Onsager's bound for 12 fermions with three internal states around a charge 12

In atomic units and in the continuum, twelve fermions of unit mass, each with three internal states, around a fixed charge 12 have H = Σ (pᵢ²/2 − 12/rᵢ) + Σ 1/rᵢⱼ, with 66 pairs. Bound the lowest energy E.

Final and intermediate bounds are rounded outwards (lower ones down, upper ones up), with their coefficients rounded in the safe direction. Gaps and percentages come from the printed numbers.

1. Bare shells. The repulsion is positive and can be dropped. The levels −72/n², with 3n² places each, fill as 3, 9, so E ≥ −72·(3 + 9/4) = −378.

2. Screened shells. Let v = δ/(e^(δr) − 1). Lowering the centrifugal 1/r² to v² + δv makes −12v solvable (Eckart), with levels −(12/n − nδ/2)²/2 for all ℓ < n. Once n²δ ≥ 24 a level counts as 0, which is higher. Their filled sum is at least
S = −(3/2)(12 − δ/2)² − (9/2)(6 − δ)² = −378 + 72δ − 39δ²/8.
A cloud with potential Q(1/r − v) turns p²/2 − 12/r into Q/12 of the screened operator plus 1 − Q/12 of the bare one, and each is filled separately.

3. One kernel for everything. The kernel w = 1/r − v has a positive Fourier transform (Mathieu's inequality), and w(0) = δ/2. So the w-energy of 12 unit charges and a central −Q, self-energies included, isn't negative: Σ 1/rᵢⱼ ≥ QΣ w(rᵢ) − (12 + Q²)δ/4. Here and below, the rows show the best Q from a scan of integers, and a few others.
Q = 6: E ≥ (1/2)S − (1/2)·378 − (12/4 + 36/4)δ ≥ −378 + 24δ − 2.438δ², at least −319.0 for δ = 4.9.
Q = 8: E ≥ (2/3)S − (1/3)·378 − (12/4 + 64/4)δ ≥ −378 + 29δ − 3.25δ², at least −313.4 for δ = 4.5.
Q = 12: E ≥ S − (12/4 + 144/4)δ ≥ −378 + 33δ − 4.875δ², at least −322.2 for δ = 3.4.

4. Onsager's inequality. The kernel (1 − e^(−μr))/r < 1/r is positive definite, and completing its square about a potential u(r)/r with u(0) = 0 gives Σ 1/rᵢⱼ ≥ Σ u(rᵢ)/rᵢ − ½∫(u′² + u″²/μ²)dr − 6μ. For u = Q(1 − rv) the integral term is Q²(δ + δ³/(5μ²))(15 − π²)/36, and (15 − π²)/36 < 1/7. The best μ/δ is near (Q²/105)^(1/3).
Q = 6, μ = 0.7δ: E ≥ (1/2)S − (1/2)·378 − (36/7 + 36/(35·0.7²) + 12·0.7/2)δ ≥ −378 + 24.55δ − 2.438δ², at least −316.2 for δ = 5.
Q = 9, μ = 0.92δ: E ≥ (3/4)S − (1/4)·378 − (81/7 + 81/(35·0.92²) + 12·0.92/2)δ ≥ −378 + 34.17δ − 3.657δ², at least −298.2 for δ = 4.7.
Q = 12, μ = 1.1δ: E ≥ S − (144/7 + 144/(35·1.1²) + 12·1.1/2)δ ≥ −378 + 41.42δ − 4.875δ², at least −290.1 for δ = 4.2.

5. A trial state. For this bound, take the filling 1s³ 2p⁹, which needn't be the atom's own. Average over determinants and drop exchange. By Newton's theorem each pair repels by at most ⟨1/r⟩ of its later member, so each subshell sees a point charge Z* and can be hydrogenic. Within a nodeless one there is a further factor 1 − C(4n, 2n)/16ⁿ, at most 5/8 for 1s and 0.73 for 2p.
1s³: Z* = 12 − 5/8 = 11.375, energy −3·11.375²/2 ≤ −194.0
2p⁹: Z* = 12 − 3 − 4·0.73 = 6.08, energy −9·6.08²/8 ≤ −41.5
The sum gives E ≤ −235.5.

Result: −290.1 ≤ E ≤ −235.5. Relative to the trial state's total binding, 235.5, the gaps are 60.5% (no repulsion), 33.1% (Onsager, one kernel) and 23.2% (Onsager). Screening with Q = 12 closes 61.7% of the first gap.

Uncertified slack: at Q = 12 and δ = 4.2 the true one-particle levels are 1s³ −49.01, 2s³ −1.62, 2p⁶ −0.55. They sum to about −155.2, against S ≈ −161.6, so step 2 loses 6.4. A numerical mean field with exchange gives −243.2, which is 7.7 below the trial bound. That leaves 40.5 of the gap 54.6 to Onsager's step and that estimate's own error.

Second case. Twelve fermions of unit mass, each with three internal states, around a fixed charge 13 have H = Σ (pᵢ²/2 − 13/rᵢ) + Σ 1/rᵢⱼ, with 66 pairs.

1. Bare shells. The levels −169/(2n²), with 3n² places each, fill as 3, 9, so E ≥ −(169/2)·(3 + 9/4) = −3549/8 ≥ −443.7.

2. Screened shells. Their filled sum is at least
S = −(3/2)(13 − δ/2)² − (9/2)(13/2 − δ)² = −3549/8 + 78δ − 39δ²/8.

3. Onsager's inequality. The kernel (1 − e^(−μr))/r < 1/r is positive definite, and completing its square about a potential u(r)/r with u(0) = 0 gives Σ 1/rᵢⱼ ≥ Σ u(rᵢ)/rᵢ − ½∫(u′² + u″²/μ²)dr − 6μ. The best μ/δ is near (Q²/105)^(1/3).
Q = 6, μ = 0.7δ: E ≥ (6/13)S − (7/13)·443.7 − (36/7 + 36/(35·0.7²) + 12·0.7/2)δ ≥ −443.7 + 24.55δ − 2.25δ², at least −376.8 for δ = 5.5.
Q = 9, μ = 0.92δ: E ≥ (9/13)S − (4/13)·443.7 − (81/7 + 81/(35·0.92²) + 12·0.92/2)δ ≥ −443.7 + 34.17δ − 3.375δ², at least −357.3 for δ = 5.1.
Q = 12, μ = 1.1δ: E ≥ (12/13)S − (1/13)·443.7 − (144/7 + 144/(35·1.1²) + 12·1.1/2)δ ≥ −443.7 + 41.42δ − 4.5δ², at least −348.4 for δ = 4.6.
Q = 13, μ = 1.2δ: E ≥ S − (169/7 + 169/(35·1.2²) + 12·1.2/2)δ ≥ −443.7 + 43.30δ − 4.875δ², at least −347.6 for δ = 4.4.

4. A trial state.
1s³: Z* = 13 − 5/8 = 12.375, energy −3·12.375²/2 ≤ −229.7
2p⁹: Z* = 13 − 3 − 4·0.73 = 7.08, energy −9·7.08²/8 ≤ −56.3
The sum gives E ≤ −286.

Result: −347.6 ≤ E ≤ −286. Relative to the trial state's total binding, 286, the gaps are 55.1% (no repulsion) and 21.5% (Onsager). Screening with Q = 13 closes 60.9% of the first gap.

Uncertified slack: at Q = 13 and δ = 4.4 the true one-particle levels are 1s³ −58.32, 2s³ −2.21, 2p⁶ −0.98. They sum to about −187.5, against S ≈ −194.8, so step 2 loses 7.3. A numerical mean field with exchange gives −294.9, which is 8.9 below the trial bound. That leaves 45.4 of the gap 61.6 to Onsager's step and that estimate's own error.

Rescaling step 1 shows that a state with kinetic energy T has a nuclear attraction of at most 2√(443.7T). In the state of energy E, T = −E ≥ 286 by the virial theorem, and the repulsion is the attraction less 2T. That falls with T here, so ⟨Σ 1/rᵢⱼ⟩ ≤ 2√(443.7·286) − 2·286 ≤ 141.